Euler–Rayleigh sums for a confined well in three dimensions

(a) A particle in three dimensions is kept in r < 1, with ∂ψ/∂n = −4ψ at r = 1. It has H = p² − λv, with ħ = 1 and v = 3 − r². Enclose the coupling λ₁ above which it has a negative level. Also bound the next such coupling λ₂ with the same symmetry.
(b) Enclose the coupling λ₁ above which it has a negative level with angular momentum ℓ = 1. The rest is as in (a).
(c) Enclose the coupling λ₁ above which it has a negative level with angular momentum ℓ = 3. The rest is as in (a).

Bounds are rounded outwards (lower ones down, upper ones up). Gaps and percentages come from the rounded numbers as printed.

(a) The lowest state f is radial. Here ∇²f = f″ + 2f′/r, with weight r². The wall sets f′(1) = −4f(1). The regular solution of −∇²f = λvf is Σ(−λ)ᵏfₖ, with f₀ = 1, and each rⁿ in vfₖ puts rⁿ⁺²/((n + 2)(n + 3)) into fₖ₊₁. With cₖ = fₖ(1) + fₖ′(1)/4, Σ(−λ)ᵏcₖ is entire of order ½ and equals Π(1 − λ/λⱼ). Newton's identities give sₖ = Σλⱼ⁻ᵏ, and sₖ^(−1/k) < λ₁ < sₖ₋₁/sₖ.

Order 1:
  f₁ = r²/2 − r⁴/20
  c₁ = 3/4 − 1/10 = 13/20
  s₁ = c₁ = 13/20
so λ₁ ≥ 1.538.

Order 2:
  f₂ = 3r⁴/40 − 13r⁶/840 + r⁸/1440
  c₂ = 3/20 − 13/336 + 1/480 = 127/1120
  s₂ = c₁s₁ − 2c₂ = 169/400 − 127/560 = 137/700
so λ₁ ≥ 2.26 and λ₁ ≤ 3.322.

Order 3:
  f₃ = 3r⁶/560 − 17r⁸/10080 + 59r¹⁰/369600 − r¹²/224640
  c₃ = 3/224 − 17/3360 + 59/105600 − 1/56160 = 109643/12355200
  s₃ = c₁s₂ − c₂s₁ + 3c₃ = 1781/14000 − 1651/22400 + 109643/4118400 = 360953/4504500
so λ₁ ≥ 2.3195 and λ₁ ≤ 2.4425.

So 2.3195 ≤ λ₁ ≤ 2.4425, a gap of 5.3% of λ₁ itself. Numerically (uncertified) λ₁ ≈ 2.32849. On the same scale the lower bounds 1.5380, 2.2600 and 2.3195 miss it by 34%, 2.9% and 0.39%, and the upper bounds 3.3220 and 2.4425 by 43% and 4.9%.

Removing the first term from s₂, which works best, gives λ₂ ≥ (137/700 − 1/2.4425²)^(−1/2) ≥ 5.9, against about 10.6 (uncertified).

(b) Writing ψ = rYf(r), with Y a spherical harmonic, makes f a radial function in 5 dimensions, with ∇²f = f″ + 4f′/r and weight r⁴. The wall sets f′(1) = −5f(1). The regular solution of −∇²f = λvf is Σ(−λ)ᵏfₖ, with f₀ = 1, and each rⁿ in vfₖ puts rⁿ⁺²/((n + 2)(n + 5)) into fₖ₊₁. With cₖ = fₖ(1) + fₖ′(1)/5, Σ(−λ)ᵏcₖ is entire of order ½ and equals Π(1 − λ/λⱼ).

Order 1:
  f₁ = 3r²/10 − r⁴/28
  c₁ = 21/50 − 9/140 = 249/700
  s₁ = c₁ = 249/700
so λ₁ ≥ 2.81.

Order 2:
  f₂ = 9r⁴/280 − 19r⁶/2520 + r⁸/2464
  c₂ = 81/1400 − 209/12600 + 13/12320 = 4693/110880
  s₂ = c₁s₁ − 2c₂ = 62001/490000 − 4693/55440 = 507931/12127500
so λ₁ ≥ 4.88 and λ₁ ≤ 8.5.

Order 3:
  f₃ = r⁶/560 − 23r⁸/36960 + 971r¹⁰/14414400 − r¹²/443520
  c₃ = 11/2800 − 299/184800 + 971/4804800 − 17/2217600 = 72217/28828800
  s₃ = c₁s₂ − c₂s₁ + 3c₃ = 42158273/2829750000 − 389519/25872000 + 72217/9609600 = 67666481/9196687500
so λ₁ ≥ 5.141 and λ₁ ≤ 5.693.

So 5.141 ≤ λ₁ ≤ 5.693, a gap of 11% of λ₁ itself. Numerically (uncertified) λ₁ ≈ 5.1992. On the same scale the lower bounds 2.810, 4.880 and 5.141 miss it by 46%, 6.1% and 1.1%, and the upper bounds 8.500 and 5.693 by 63% and 9.5%.

Removing the first term from s₂, which works best, gives λ₂ ≥ (507931/12127500 − 1/5.693²)^(−1/2) ≥ 9.5, against about 16.7 (uncertified).

(c) Writing ψ = r³Yf(r), with Y a spherical harmonic, makes f a radial function in 9 dimensions, with ∇²f = f″ + 8f′/r and weight r⁸. The wall sets f′(1) = −7f(1). The regular solution of −∇²f = λvf is Σ(−λ)ᵏfₖ, with f₀ = 1, and each rⁿ in vfₖ puts rⁿ⁺²/((n + 2)(n + 9)) into fₖ₊₁. With cₖ = fₖ(1) + fₖ′(1)/7, Σ(−λ)ᵏcₖ is entire of order ½ and equals Π(1 − λ/λⱼ).

Order 1:
  f₁ = r²/6 − r⁴/44
  c₁ = 3/14 − 1/28 = 5/28
  s₁ = c₁ = 5/28
so λ₁ ≥ 5.6.

Order 2:
  f₂ = r⁴/88 − 31r⁶/10296 + r⁸/5280
  c₂ = 1/56 − 31/5544 + 1/2464 = 281/22176
  s₂ = c₁s₁ − 2c₂ = 25/784 − 281/11088 = 127/19404
so λ₁ ≥ 12.3 and λ₁ ≤ 27.3.

Order 3:
  f₃ = r⁶/2288 − 7r⁸/41184 + 67r¹⁰/3182400 − r¹²/1203840
  c₃ = 1/1232 − 5/13728 + 67/1310400 − 1/443520 = 14309/28828800
  s₃ = c₁s₂ − c₂s₁ + 3c₃ = 635/543312 − 1405/620928 + 14309/9609600 = 5813/14714700
so λ₁ ≥ 13.62 and λ₁ ≤ 16.57.

So 13.62 ≤ λ₁ ≤ 16.57, a gap of 21% of λ₁ itself. Numerically (uncertified) λ₁ ≈ 14.066. On the same scale the lower bounds 5.60, 12.30 and 13.62 miss it by 60%, 13% and 3.2%, and the upper bounds 27.30 and 16.57 by 94% and 18%.

Removing the first term from s₂, which works best, gives λ₂ ≥ (127/19404 − 1/16.57²)^(−1/2) ≥ 18.5, against about 32.7 (uncertified).